The low levels of LiHeH⁵⁺ as a bent triatomic

Nuclei 1–3, of charges 3, 2, 1, are fixed in the xy plane with R₁₂ = 1.2, R₂₃ = 1.2 and an angle of 75° at 2, which the x axis bisects. An electron in ℝ³, at distances r₁, r₂, r₃ from them, has H = −½Δ − 3/r₁ − 2/r₂ − 1/r₃ in atomic units. Which levels lie below −2.42, and in what order?

Bounds are rounded outwards (lower ones down, upper ones up). Gaps come from the printed bounds.

The point group is Cs, and no two sites are equivalent. Its 2 symmetry sectors are named here by a function that belongs to each, about the centroid, (s) being the invariant one. The second level of (s) is called 2(s). One s orbital on each of the 3 sites spans 3×(s), and the 9 p orbitals span 6×(s) and 3×(z).

The table gives the distances Rᵢⱼ and, from their unrounded values, the potential of the other charges Zⱼ and ⟨H⟩ (rounded up) in each nucleus's own 1s orbital.
site | to 1 | to 2 | to 3 | Σ Zⱼ/Rᵢⱼ | 1s energy
1 | 0 | 1.2 | 1.46 | 2.35 | −6.84
2 | 1.2 | 0 | 1.2 | 3.33 | −5.24
3 | 1.46 | 1.2 | 0 | 3.72 | −3.61

By Birman–Schwinger, the levels below −(2.2)²/2 are as many as the eigenvalues above 2.2 of Σ ZᵢPᵢₙ/n, where Zᵢ is site i's charge and Pᵢₙ projects on its shell n of Sturmians (hydrogen orbitals with exponent 2.2) in the inner product of −½Δ + 2.42. Past shell N, replacing 1/n by 0 can only lower that count, and by 1/(N+1) only raise it. The larger count is finite once 6/(N+1) < 2.2, from N = 2 on. Interval arithmetic gives these numbers of levels in each sector, and of states in all:
N | (s) | (z) | states | time
2 | 2–8 | 0–2 | 2–10 | 9 ms
3 | 3–6 | 1 | 4–7 | 10 ms
4 | 4 | 1 | 5 | 10 ms
So exactly 5 states, not counting spin, lie below −2.42.

Moving the exponent from 2.2 until a count changes encloses each level E.
level | N=4 (70 ms) | N=8 (0.4 s) | N=12 (5.1 s) | functions | last gap/(−E)
1(s) | [−7.22, −6.65] | [−7.03, −6.91] | [−6.998, −6.956] | 1092 | 0.6%
2(s) | [−5.06, −4.60] | [−4.922, −4.845] | [−4.903, −4.874] | 1092 | 0.6%
3(s) | [−3.53, −3.38] | [−3.483, −3.466] | [−3.4783, −3.4731] | 1092 | 0.1%
4(s) | [−2.69, −2.45] | [−2.598, −2.563] | [−2.588, −2.575] | 1092 | 0.5%
1(z) | [−3.111, −3.028] | [−3.0936, −3.0876] | [−3.0924, −3.0909] | 858 | 0.05%
Of 4 pairs of levels in different sectors, these columns order 4, 4 and 4. N = 12 proves 1(s) < 2(s) < 3(s) < 1(z) < 4(s).

The first excitation, to 2(s), costs between 2.05 and 2.13.

With all lengths times 2, N = 12 gives 1(s) in [−5.75, −5.58], 2(s) in [−3.727, −3.678], 3(s) in [−2.540, −2.516], 1(z) in [−2.2890, −2.2829] and 4(s) in [−2.307, −2.274]. These enclosures don't show that any pair changes order.